A waveguide of width 3 with three bulges

x | 0 | 1 | 4 | 10 | 14 | 16 | 18 | 22 | 25 | 28 | 29 | 32
ceiling | 3 | 1 | 3 | 1 | 2 | 5 | 5 | 2 | 5 | 4 | 5 | 3
floor | 0 | 0 | 0 | 0 | 0 | 0 | 0 | 0 | 0 | 0 | 0 | 0

Two hard walls run straight between these heights, and level beyond them. Bound the eigenvalues λₙ of −∇² below the continuum.

Bounds are rounded outwards (lower ones down, upper ones up), and all levels with the potential V are rounded down. Gaps and percentages come from the printed numbers.

The continuum's edge is π²/9 = 1.096623. A cross-section of width w costs at least V = π²/w², so the lowest level of −f″ + Vf is a lower bound. Trial states f(x) times the local transverse ground state instead see W = V + (π²(a² + ab + b²)/3 + (a − b)²/4)/w², where a and b are the floor's and ceiling's slopes. So every level of −f″ + Wf is an upper bound (Born–Huang).

x | w | a, b | Ww²
0 to 1 | 3 to 1 | 0, −2 | 7π²/3 + 1 = 24.03
1 to 4 | 1 to 3 | 0, 2/3 | 31π²/27 + 1/9 = 11.44
4 to 10 | 3 to 1 | 0, −1/3 | 28π²/27 + 1/36 = 10.26
10 to 14 | 1 to 2 | 0, 1/4 | 49π²/48 + 1/64 = 10.09
14 to 16 | 2 to 5 | 0, 3/2 | 7π²/4 + 9/16 = 17.83
16 to 18 | 5 | 0, 0 | π² = 9.870
18 to 22 | 5 to 2 | 0, −3/4 | 19π²/16 + 9/64 = 11.86
22 to 25 | 2 to 5 | 0, 1 | 4π²/3 + 1/4 = 13.41
25 to 28 | 5 to 4 | 0, −1/3 | 28π²/27 + 1/36 = 10.26
28 to 29 | 4 to 5 | 0, 1 | 4π²/3 + 1/4 = 13.41
29 to 32 | 5 to 3 | 0, −2/3 | 31π²/27 + 1/9 = 11.44

At the energy edge − κ², the solution that decays on the left starts with f′/f = κ. By Sturm, a level lies lower exactly if f has a node or ends with f′/f < −κ. In unit steps, integrate with each step's least V at κ = 0.76, and with its largest W at κ = 0.57. The integration carries unrounded values.

to x | w there | least V | f′/f | largest W | f′/f
1 | 1 | 1.097 | 0.760 | 24.029 | 4.8
2 | 5/3 | 3.553 | 1.700 | 11.443 | 3.269
3 | 7/3 | 1.813 | 1.185 | 4.119 | 1.856
4 | 3 | 1.097 | 0.836 | 2.102 | 1.208
5 | 8/3 | 1.097 | 0.776 | 1.443 | 0.883
6 | 7/3 | 1.388 | 0.906 | 1.885 | 1.033
7 | 2 | 1.813 | 1.111 | 2.566 | 1.316
8 | 5/3 | 2.467 | 1.377 | 3.695 | 1.695
9 | 4/3 | 3.553 | 1.729 | 5.773 | 2.229
10 | 1 | 5.552 | 2.237 | 10.263 | 3.079
11 | 5/4 | 6.317 | 2.406 | 10.091 | 3.053
12 | 3/2 | 4.386 | 1.974 | 6.458 | 2.390
13 | 7/4 | 3.223 | 1.656 | 4.485 | 1.936
14 | 2 | 2.467 | 1.410 | 3.295 | 1.602
15 | 7/2 | 0.806 | 0.731 | 4.459 | 1.913
16 | 5 | 0.395 | 0.341 | 1.456 | 0.963
17 | 5 | 0.395 | 0.156 | 0.395 | 0.252
18 | 5 | 0.395 | 0.023 | 0.395 | −0.140
19 | 17/4 | 0.395 | −0.105 | 0.657 | −0.305
20 | 7/2 | 0.546 | −0.086 | 0.968 | −0.168
21 | 11/4 | 0.806 | 0.191 | 1.568 | 0.541
22 | 2 | 1.305 | 0.711 | 2.965 | 1.411
23 | 3 | 1.097 | 0.749 | 3.352 | 1.598
24 | 4 | 0.617 | 0.489 | 1.490 | 0.949
25 | 5 | 0.395 | 0.238 | 0.838 | 0.526
26 | 14/3 | 0.395 | 0.087 | 0.471 | 0.120
27 | 13/3 | 0.453 | 0.018 | 0.547 | −0.109
28 | 4 | 0.526 | 0.024 | 0.641 | −0.277
29 | 5 | 0.395 | −0.103 | 0.838 | −0.291
30 | 13/3 | 0.395 | −0.261 | 0.609 | −0.668
31 | 11/3 | 0.526 | −0.344 | 0.851 | −1.691
32 | 3 | 0.734 | −0.210 | 1.271 | node

The first ends above −0.76 with no node, so no level is below 0.5190. The second has a node, so λ₁ ≤ 0.7718. These and finer steps give these levels, where with V only the first is a bound:

step | levels with V | with W
1 | 0.5291, 0.5773, 0.7694, 1.0267 | 0.7613, 0.8263, 1.0830
1/4 | 0.5764, 0.6180, 0.8346 | 0.6915, 0.7455, 0.9911
1/32 | 0.5917, 0.6326, 0.8558 | 0.6732, 0.7276, 0.9667

Cutting off a lead 1.5 widths down with a Robin wall of coefficient κ leaves a tail that costs at least its threshold minus κ². So λₙ is at least the smaller of that and the cut region's n-th level, which finite elements bound by Lehmann–Goerisch. The same functions, with tails that decay at the rate κ, give upper bounds. Binding is the edge minus the upper bound.

n | κ | lower | upper | binding/edge | gap/binding
1 | 0.6813 | 0.632262 | 0.632266 | 42.3% | 0.00086%
2 | 0.6262 | 0.704348 | 0.704349 | 35.8% | 0.00025%
3 | 0.4143 | 0.924873 | 0.924875 | 15.7% | 0.0012%

Neumann cuts at x = 0 and 32 leave level 4 at or above 1.318, so exactly three levels lie below the edge. Of the binding energies of the first three, in steps of 1/32, V gives 109%, 118% and 140%, and W gives 91%, 94% and 76%.